Two qubits with Heisenberg exchange, and two modes with anisotropic and transverse coupling

With Pauli matrices X, Y, Z and untruncated oscillators a and b, in units of a's quantum,
H = 0.5(Z₁ + Z₂) − 0.25(X₁X₂ + Y₁Y₂ + Z₁Z₂) + a†a + b†b + [(0.3(X₁ + X₂) + 0.15i(Y₁ + Y₂))a† + h.c.] + 0.6X₂(b + b†).
Bound the ground energy E from below, by sums of squares and by constraints on the ground state's moments.

Bounds are rounded outwards (lower ones down, upper ones up). Gaps and percentages come from the printed numbers, unless stated otherwise.

H is real and commutes with Z₁Z₂(−1)^(a†a + b†b). A Ritz state with up to 10 quanta gives E ≤ −1.63615951, which is S ≈ 0.386 below the uncoupled level at −1.250. Dropping the squares A†A with A = 0.3(X₁ + X₂) + 0.15i(Y₁ + Y₂) + a and A†A with A = 0.6X₂ + b leaves −0.585 + 0.59(Z₁ + Z₂) − 0.43X₁X₂ − 0.295Y₁Y₂ − 0.25Z₁Z₂, so E ≥ −2.0227, a gap of 1.0 S.

Any other squares A†A may be dropped too, if what remains acts on the qubits alone. Letting A combine a, a†, b, b† and qubit operators of the same symmetry gives −1.6708, closing 91% of that gap. Further terms in A, the best pair first, with the runners-up in brackets:
Z₂b and Z₂b†: −1.6484, 97% closed (in their place, the pair with Z₁Z₂b would reach about −1.6514 and that with X₁X₂b −1.6552).
Z₁a and Z₁a†: −1.6434, 98% closed (in their place, the pair with X₁X₂a would reach about −1.6435 and that with Z₂a −1.6437).
X₁X₂b and X₁X₂b†: −1.6398, 99% closed (in their place, the pair with iX₁Y₂b would reach about −1.6404 and that with Z₂a −1.6415).

Pruned and rounded, such a certificate is H = R + Σ Qᵢⱼvᵢ†vⱼ, with Q positive semidefinite and given by its lower triangle:
v = (X₁, iY₁, X₂, iY₂, a, a†, b, Z₂b, Z₂b†),
Q = [0.278; −0.203, 0.209; −0.009, 0.049, 0.313; 0.033, −0.009, −0.297, 0.48; 0.209, 0.054, 0.215, 0.041, 0.913; 0.091, −0.096, 0.085, −0.109, 0, 0.087; 0, 0, 0, 0, 0, 0, 0.001; −0.016, 0.007, −0.119, 0.471, 0.055, −0.034, 0, 0.927; 0.016, 0.007, −0.119, 0.129, 0.034, −0.055, 0, 0, 0.072].
Expanding reproduces H's terms with oscillators, for example:
X₁a: 0.209 + 0.091 = 0.3
iY₁a: −0.054 − 0.096 = −0.15
X₂a: 0.215 + 0.085 = 0.3
iY₂a: −0.041 − 0.109 = −0.15
X₂b: 0.471 + 0.129 = 0.6
a†a: 0.913 + 0.087 = 1
b†b: 0.001 + 0.927 + 0.072 = 1
iY₂b: 0.119 − 0.119 = 0
X₁Z₂b: −0.016 + 0.016 = 0
iY₁Z₂b: −0.007 + 0.007 = 0
What remains is R = −1.439 + 0.094(Z₁ − Z₂) − 0.232(X₁X₂ + Y₁Y₂) − 0.25Z₁Z₂, whose lowest eigenvalue gives E ≥ −1.69. This short version closes 86% of the first gap.

Allowing every A that is linear in the oscillators is the same as minimizing ⟨H⟩ over moments of degree 2 with all ⟨A†A⟩ ≥ 0, and gives −1.63699. An eigenstate also has ⟨[H, O]⟩ = 0, which that optimum violates. Of the most violated cases, these four gain most, with shares from unrounded bounds:
[H, Z₁X₂b] = −0.6Z₁ + 0.5i(Y₁b − Y₂b) − Z₁X₂b + iZ₁Y₂b + 0.3(X₁X₂ab − X₁X₂a†b − Z₁Z₂ab + Z₁Z₂a†b) − 0.6i(Y₁X₂ab + Y₁X₂a†b) has the mean −0.0091. Imposed alone, it closes 4.2% of what is left.
[H, X₁Z₂b] = −0.6iX₁Y₂ − 0.5i(Y₁b − Y₂b) − X₁Z₂b + iY₁Z₂b + 0.3(X₁X₂ab − X₁X₂a†b − Z₁Z₂ab + Z₁Z₂a†b) − 0.6i(X₁Y₂ab + X₁Y₂a†b) − 1.2i(X₁Y₂b² + X₁Y₂b†b) has the mean −0.010. Imposed alone, it closes 3.4% of what is left.
[H, iY₁b] = −0.6iY₁X₂ + X₁b − iY₁b − 0.5(X₁Z₂b − Z₁X₂b) − 0.6(Z₁ab + Z₁a†b) has the mean 0.010. Imposed alone, it closes 3.2% of what is left.
[H, X₁b] = −0.6X₁X₂ − X₁b + iY₁b − 0.5i(Y₁Z₂b − Z₁Y₂b) − 0.3(Z₁ab − Z₁a†b) has the mean −0.0067. Imposed alone, it closes 2.6% of what is left.
A ground state has ⟨O†[H, O]⟩ ≥ 0 as well, since O cannot lower its energy. The cases that limit the fourth moments are
O = a²: ⟨0.6(X₁a†²a + X₂a†²a) + 0.3i(Y₁a†²a + Y₂a†²a) + 2a†²a²⟩ ≤ 0.
O = ab: ⟨0.6X₂a†b†a + 0.3(X₁a†b†b + X₂a†b†b) + 0.15i(Y₁a†b†b + Y₂a†b†b) + 2a†b†ab⟩ ≤ 0.
O = b²: ⟨1.2X₂b†²b + 2b†²b²⟩ ≤ 0.

In the table O runs over the products whose commutator fits the degree, and ⟨Oᵢ†[H, Oⱼ]⟩ is a positive matrix.
constraints | moments | lower bound | gap/S | time
degree 2: squares | 65 | −1.63699 | 0.0022 | 20 ms
and [H, O] | 65 | −1.63661 | 0.0012 | 20 ms
and O†[H, O] | 65 | −1.63661 | 0.0012 | 40 ms
degree 4: squares alone | 291 | −1.63699 | 0.0022 | 0.2 s
and O†[H, O] for O = a², ab, b² | 291 | −1.636171 | 3.0e-5 | 0.1 s
and [H, O] | 291 | −1.6361645 | 1.3e-5 | 0.2 s
and O†[H, O] | 291 | −1.63615952* | 2.6e-8 | 0.9 s
*Proved, but the solver was too inaccurate to tell whether these constraints give more.
Squares of degree 4 alone gain nothing, as their quartic terms cannot cancel. The solver's residuals are bounded with the ground state's ‖aᵏψ‖ ≤ 0.9ᵏ and ‖bᵏψ‖ ≤ 0.6ᵏ, which follow from taking those powers for O. Maximizing ⟨H⟩ under the last row's constraints gives E ≤ −1.6361593 with no trial state.

With ⟨H⟩ held below the Ritz bound, the sixth row encloses these moments of the equal mixture of ground states:
moment | first row's optimum (uncertified) | proved
⟨Z₁⟩ | −0.868 | [−0.8673, −0.8672]
⟨Z₂⟩ | −0.747 | [−0.7481, −0.7480]
⟨X₁X₂⟩ | 0.246 | [0.2463, 0.2464]
⟨Y₁Y₂⟩ | 0.025 | [0.0264, 0.0265]
⟨Z₁Z₂⟩ | 0.665 | [0.6661, 0.6663]
⟨X₁a⟩ | −0.284 | [−0.2839, −0.2838]
⟨iY₁a⟩ | 0.199 | [0.1988, 0.1989]
⟨X₂a⟩ | −0.295 | [−0.2955, −0.2954]
⟨iY₂a⟩ | 0.172 | [0.1725, 0.1726]